The 2sσ level of NLi⁹⁺ at R = 0.4 bohr

An electron in ℝ³ has H = −½Δ − 7/r_A − 3/r_B in atomic units, with A and B fixed 0.4 apart. In ξ = (r_A+r_B)/0.4 and η = (r_B−r_A)/0.4, 2sσ has axial angular momentum m = 0, one node in ξ and no node in η. We enclose the 2sσ eigenvalue E.

Bounds are rounded outwards (lower ones down, upper ones up). Gaps and percentages come from the printed numbers, unless stated otherwise.

At R = 0 the level is the 2s state of charge 10, at −25/2. At large R, 2sσ becomes A's n = 2 parabolic state with n₁ = 1, n₂ = 0, at −49/8.

With E = −(25/2)p², 2r_Ar_B(H−E) splits into
X = −∂(ξ²−1)∂ + p²(ξ²−1) − 4ξ on ξ > 1 and Y = −∂(1−η²)∂ + p²(1−η²) − 1.6η on |η| < 1.
Let α be X's second eigenvalue, and β Y's lowest. Both grow with p, and they cancel at the p of 2sσ. So any p and λ with α ≥ λ ≥ −β prove E ≥ −(25/2)p², and the reverse inequalities prove the reverse.

For a lower bound take p = 0.885 and λ = −0.07, and put ν = 4/2p = 400/177 and x = 1.77(ξ−1). Expand in Laguerre functions, f = e^(−x/2) Σ cₖLₖ(x). X is the diagonal 3.54(k+1/2) − ν(ν−1) − 4, plus D†D with D = x d/dx + x/2 − 223/177. D†D is a sum of squares that link neighbouring k. Dropping the squares that reach k ≥ 3 can only lower X + 0.07. It leaves a diagonal tail ≥ 5.61 and this form, exact in the proof and rounded here:
−5.007c₀² − 1.467c₁² + 2.073c₂² + (1.260c₀ + c₁)² + (0.2599c₁ + 2c₂)².
Gaussian elimination, here and below on the exact form, gives the pivots −3.42 (c₀), 0.0645 (c₁), 1.88 (c₂). Each negative one counts an eigenvalue under λ, and with one negative pivot, α ≥ −0.07.

On series Σ (2l+1)uₗPₗ(η) of Legendre polynomials, Y − 0.07 has the form Σ [(2l+1)(l²+l−1.67)uₗ² + 1.6(l+1)(uₗ−uₗ₊₁)² + 0.783225(l+1)(l+2)(uₗ−uₗ₊₂)²/(2l+3)]. Dropping the squares that reach l ≥ 4 leaves a tail ≥ 18.33 and this symmetric 4×4 band matrix:
l | diagonal | to l+1 | to l+2 | pivot
0 | 0.4522 | −1.6 | −0.5222 | 0.452
1 | 6.730 | −3.2 | −0.9399 | 1.07
2 | 30.17 | −4.8 | – | 5.71
3 | 78.05 | – | – | 62.3
With no negative pivot, β ≥ 0.07 and E ≥ −(25/2)(0.885)² ≥ −9.80.

For an upper bound keep every square, but set the coefficients with k ≥ 3 or l ≥ 4 to zero, which can only raise α and β. At p = 0.88, λ = −0.1 and ν = 25/11, X + 0.1 gives
−5.033c₀² − 1.513c₁² + 2.007c₂² + (1.273c₀ + c₁)² + (0.2727c₁ + 2c₂)² + (−0.7273c₂)²,
with pivots −3.41 (c₀), 0.0365 (c₁), −1.62 (c₂), so α < −0.1. Y − 0.1 gives Σ [(2l+1)(l²+l−1.7)uₗ² + 1.6(l+1)(uₗ−uₗ₊₁)² + 0.7744(l+1)(l+2)(uₗ−uₗ₊₂)²/(2l+3)], which is about −0.25 at (u₀, u₁, u₂, u₃) = (14, 4, 1, 0). So β < 0.1 and E < −9.68.

Keeping N Laguerre and L Legendre terms, and tuning p, gives these bounds on E. The spreads are the distances between the two bounds on α, and on β, at the true p.
N | L | α spread | β spread | lower | upper | gap/(−E) | time
0 | 0 | – | – | −16.5 | none | – | 8 ms
3 | 2 | 0.003 | 0.7 | −11.1 | −9.6 | 15% | 7 ms
3 | 4 | 0.003 | 0.002 | −9.744 | −9.733 | 0.11% | 6 ms
4 | 6 | 0.0004 | 5×10⁻⁷ | −9.73704 | −9.73641 | 0.0065% | 6 ms
5 | 6 | 5×10⁻⁵ | 5×10⁻⁷ | −9.736785 | −9.736691 | 0.00097% | 6 ms
6 | 6 | 1×10⁻⁵ | 5×10⁻⁷ | −9.736748 | −9.736729 | 0.00020% | 7 ms
8 | 6 | 5×10⁻⁷ | 5×10⁻⁷ | −9.7367395 | −9.7367378 | 1.7×10⁻⁵% | 7 ms
10 | 8 | 4×10⁻⁸ | 2×10⁻¹¹ | −9.736738274 | −9.736738207 | 6.9×10⁻⁷% | 8 ms
The first row, with no squares, solves 6p + 2/p − 4/p² = 5.6. With long cuts but one whole group of squares omitted, the bound is −12.2 without D†D (25% too low), −12.0 without 1.6(1−η) (23% too low) and −10.63 without p²(1−η²) (9.2% too low).

Uncertified, the eigenfunctions of X and Y for 2sσ have ⟨ξ⟩ = 2.370, ⟨ξ²⟩ = 7.660, ⟨η⟩ = 0.468 and ⟨η²⟩ = 0.431. So ⟨1/r_A⟩ = 5(2.370 + 0.468)/(7.660 − 0.431) = 1.96, ⟨1/r_B⟩ = 5(2.370 − 0.468)/(7.660 − 0.431) = 1.32. Their unrounded values give ⟨−½Δ⟩ = 7.95 and, by the virial theorem, dE/dR = 4.5.

Changing the number of η nodes from 0, cuts that reach a gap of 0.01% before rounding give:
level | ξ, η nodes | p | N | L | E
2sσ | 1, 0 | 0.88 | 4 | 5 | [−9.7372, −9.7364]
3pσ | 1, 1 | 0.70 | 4 | 5 | [−6.0864, −6.0860]
4dσ | 1, 2 | 0.51 | 5 | 6 | [−3.2474, −3.2473]
5fσ | 1, 3 | 0.40 | 7 | 6 | [−2.0179, −2.0177]
6gσ | 1, 4 | 0.33 | 10 | 7 | [−1.3935, −1.3934]